Bosons at fillings 1/2, 3/2 and 30 of the lowest Landau level, with V₀ = 1 and V₆ = 0.1

Spinless bosons on the infinite plane are confined to the lowest Landau level, with ν particles per flux quantum. A pair with relative angular momentum m costs Vₘ, with V₀ = 1 and V₆ = 0.1, and all others zero. We bound e, the least energy per particle, in this projected model.

Bounds are rounded outwards: lower ones down, and upper ones (the trial states' energies) up. Gaps and percentages come from the printed numbers.

The guiding centres Rⱼ have a structure factor s = ⟨|Σⱼ exp(ik·Rⱼ)|²⟩/N ≥ 0, averaged over angles and without the mean density's peak. Write x = k² and [f] = ∫s f exp(−x/2) dx. A particle has on average aₘ = 2ν − 2(−1)ᵐ + [Lₘ] ≥ 0 partners of relative angular momentum m, with Laguerre's Lₘ(x). The statistics make aₘ = 0 for odd m. With U = L₀ + 0.1L₆ = 11/10 − (3/5)x + (3/4)x² − (1/3)x³ + (1/16)x⁴ − (1/200)x⁵ + (1/7200)x⁶, e = ½ΣVₘaₘ = 1.1ν − 1.1 + [U]/2. Since s ≥ 0, any W ≤ U has [W] ≤ [U]. A certificate is a W whose moment the constraints bound from below. Interval arithmetic proves each inequality for all x > 0.

ν = 1/2. No short certificate was found that gains much.

ν = 3/2.
W = −0.19L₁ + 0.02L₃ + 0.09L₆ = −0.08 − 0.41x + 1.41x²/2 − 1.82x³/6 + 1.35x⁴/24 − 0.54x⁵/120 + 0.09x⁶/720 ≤ U

x | 0.5 | 1 | 2 | 4 | 6.5 | 10 | 13.8
U | 0.950 | 0.974 | 1.082 | 0.816 | 1.373 | 0.656 | −16.84
W | −0.143 | −0.036 | 0.257 | 0.451 | 1.362 | 0.487 | −17.48

So [W] = 0.52 + 0.16ν + 0.09a₆, and e ≥ 0.55 + 0.38 = 0.93.

ν = 30.
W = −0.19L₁ + 0.03L₃ + 0.08L₆ = −0.08 − 0.38x + 1.29x²/2 − 1.63x³/6 + 1.2x⁴/24 − 0.48x⁵/120 + 0.08x⁶/720 ≤ U

x | 0.5 | 1 | 2 | 4 | 6 | 13.2
U | 0.950 | 0.974 | 1.082 | 0.816 | 1.100 | −14.35
W | −0.140 | −0.041 | 0.246 | 0.492 | 1.060 | −14.78

So [W] = 0.48 + 0.16ν + 0.08a₆, and e ≥ 31.9 + 2.64 = 34.54.

From above, a condensate with one vortex in each cell of area 2π has e = νΣU(G²) exp(−G²/2), over all reciprocal vectors. The triangular lattice's first shells, of six each, have G² = 4π/√3 times 1, 3 and 4, where U = 1.842, 1276 and 16850. The table sums all shells, unrounded, and its rectangular lattice is the best of 93 shapes tried. Laughlin's 1/p state has aₘ = 0 for m < p, so its energy is at most the largest that the constraints then allow.

State | ν = 1/2 | ν = 3/2 | ν = 30
triangular vortex lattice | 0.795 | 2.39 | 47.7
square vortex lattice | 0.672 | 2.02 | 40.3
rectangular vortex lattice, sides 1 : √2 | 0.665 | 2.00 | 39.9
Laughlin fluid | 0.337 (1/2) | – | –
domains of Laughlin's 1/2 and a vortex lattice | – | 2.20 (lattice at ν = 7/4) | –

Optimized lower bounds follow, first from the pair constraints up to a given m, and last with one group of them left out.

Constraints | ν = 1/2 | ν = 3/2 | ν = 30 | Time
m ≤ 6 | 0 | 0.94 | 34.8 | 0.03 s
m ≤ 7 | 0 | 0.94 | 34.8 | 0.03 s
m ≤ 11 | 0 | 0.98 | 35.4 | 0.05 s
m ≤ 15 | 0 | 0.98 | 35.4 | 0.05 s
m ≤ 19 | 0 | 0.98 | 35.4 | 0.06 s
m ≤ 19 without the statistics' zeros | 0 | 0.50 | 29.1 | –
m ≤ 19 without aₘ ≥ 0 | −0.427 | 0.75 | 34.4 | –

With gaps relative to the best trial energy:
At ν = 1/2, 0 ≤ e ≤ 0.337 (100%); these constraints give only the trivial lower bound.
At ν = 3/2, 0.98 ≤ e ≤ 2.00 (51%).
At ν = 30, 35.4 ≤ e ≤ 39.9 (11%).

The first amplitudes at the relaxations' optima are uncertified, and 0 means under 0.0005. They're left out for ν = 1/2.

m | 0 | 2 | 4 | 6
ν = 3/2: aₘ with pair constraints | 1.98 | 9.42 | 4.28 | 0
in the best trial state | 3.74 | 6.97 | 7.35 | 2.50
ν = 30: aₘ with pair constraints | 70.97 | 154.34 | 127.41 | 0
in the best trial state | 74.75 | 139.38 | 146.96 | 50.08